Casimir bounds for a Heisenberg magnet on the infinite cubic lattice with pendant sites

Site i has spin sᵢ and spin vector Sᵢ (ħ = 1), for which its name also stands. Letters name the sites of a cell, subscripts give the cell's coordinates, and H is the sum of h over all translations. Enclose the ground-state energy per cell, e₀, for
  (a) h = a₀₀₀·a₁₀₀ + a₀₀₀·a₀₁₀ + a₀₀₀·a₀₀₁ + a₀₀₀·b₀₀₀, with spin 1 on site a; 1/2 on site b
  (b) h = 4a₀₀₀·a₁₀₀ + 4a₀₀₀·a₀₁₀ + 4a₀₀₀·a₀₀₁ + a₀₀₀·b₀₀₀, with all spins 1/2
  (c) h = 3a₀₀₀·a₁₀₀ + 3a₀₀₀·a₀₁₀ + 3a₀₀₀·a₀₀₁ + a₀₀₀·b₀₀₀, with spin 1 on site a; 1/2 on site b

(a) Giving each term its own lowest eigenvalue, e₀ ≥ −7. Larger blocks can do better, and the addition of angular momenta solves some of them. Translates of a term count as the same term.

If the spins of two groups of sites add up to p ≥ q, the scalar product of their spin vectors is at least −q(p + 1). Allowing stars (a site with some of its neighbours), write h as the sum of the left sides in
  (1/2)a₀₀₀·b₀₀₀ ≥ −(1/2)·(1/2)·2 = −1/2
  (1/2)a₁₁₁·(a₁₁₀ + a₁₀₁ + a₀₁₁ + b₁₁₁ + a₂₁₁ + a₁₂₁ + a₁₁₂) ≥ −(1/2)·1·(15/2) = −15/4
The shared terms add up: 1/2 + 1/2 = 1 for a₀₀₀·b₀₀₀; (1/2)·2 = 1 for a₀₀₀·a₀₀₁, a₀₀₀·a₀₁₀, a₀₀₀·a₁₀₀. So e₀ ≥ −17/4 = −4.25. Allowing bipartite blocks (two groups with every bond between them) gains nothing.

For an upper bound, take the state, repeated under the translations (x, y, z) with x + y + z even, with
  a₀₀₀ᶻ = −1, a₁₀₀ᶻ = 1, b₀₀₀ᶻ = 1/2, b₁₀₀ᶻ = −1/2
A bond between separate factors of the state gives ⟨Sᵢᶻ⟩⟨Sⱼᶻ⟩. Two cells give e₀ ≤ [−1 − 1 − 1 + (−1)·(1/2) − 1 − 1 − 1 − 1/2]/2 = −7/2 = −3.5.

Hence −4.25 ≤ e₀ ≤ −3.5, a gap of 21% of the trial energy's depth below the spectrum's mean (at 0).

(b) Term by term, e₀ ≥ −39/4.

Allowing stars, write h as the sum of the left sides in
  a₁₁₁·(a₁₁₀ + a₁₀₁ + a₀₁₁ + a₂₁₁ + a₁₂₁ + a₁₁₂) ≥ −(1/2)·4 = −2
  a₁₁₁·(a₁₁₀ + a₁₀₁ + a₀₁₁ + b₁₁₁ + a₂₁₁ + a₁₂₁ + a₁₁₂) ≥ −(1/2)·(9/2) = −9/4
Here 1·2 + 1·2 = 4 for a₀₀₀·a₀₀₁, a₀₀₀·a₀₁₀, a₀₀₀·a₁₀₀. So e₀ ≥ −17/4 = −4.25. Allowing bipartite blocks gains nothing.

For an upper bound, take the state, repeated under the translations (x, y, z) with x + y + z even, with
  a₀₀₀ᶻ = b₁₀₀ᶻ = −1/2, a₁₀₀ᶻ = b₀₀₀ᶻ = 1/2
Two cells give e₀ ≤ [4·(−1/2)·(1/2) + 4·(−1/2)·(1/2) + 4·(−1/2)·(1/2) + (−1/2)·(1/2) + 4·(1/2)·(−1/2) + 4·(1/2)·(−1/2) + 4·(1/2)·(−1/2) + (1/2)·(−1/2)]/2 = −13/4 = −3.25.

Hence −4.25 ≤ e₀ ≤ −3.25, a gap of 31% of the trial energy's depth below the spectrum's mean (at 0).

(c) Term by term, e₀ ≥ −19.

Allowing stars, write h as the sum of the left sides in
  (1/2)a₁₁₁·(a₁₁₀ + a₁₀₁ + a₀₁₁ + a₂₁₁ + a₁₂₁ + a₁₁₂) ≥ −(1/2)·1·7 = −7/2
  a₁₁₁·(a₁₁₀ + a₁₀₁ + a₀₁₁ + b₁₁₁ + a₂₁₁ + a₁₂₁ + a₁₁₂) ≥ −1·(15/2) = −15/2
Here (1/2)·2 + 1·2 = 3 for a₀₀₀·a₀₀₁, a₀₀₀·a₀₁₀, a₀₀₀·a₁₀₀. So e₀ ≥ −11. Allowing bipartite blocks gains nothing.

For an upper bound, take the state, repeated under the translations (x, y, z) with x + y + z even, with
  a₀₀₀ᶻ = 1, a₁₀₀ᶻ = −1, b₀₀₀ᶻ = −1/2, b₁₀₀ᶻ = 1/2
Two cells give e₀ ≤ [3·(−1) + 3·(−1) + 3·(−1) − 1/2 + 3·(−1) + 3·(−1) + 3·(−1) + (−1)·(1/2)]/2 = −19/2 = −9.5.

Hence −11 ≤ e₀ ≤ −9.5, a gap of 16% of the trial energy's depth below the spectrum's mean (at 0).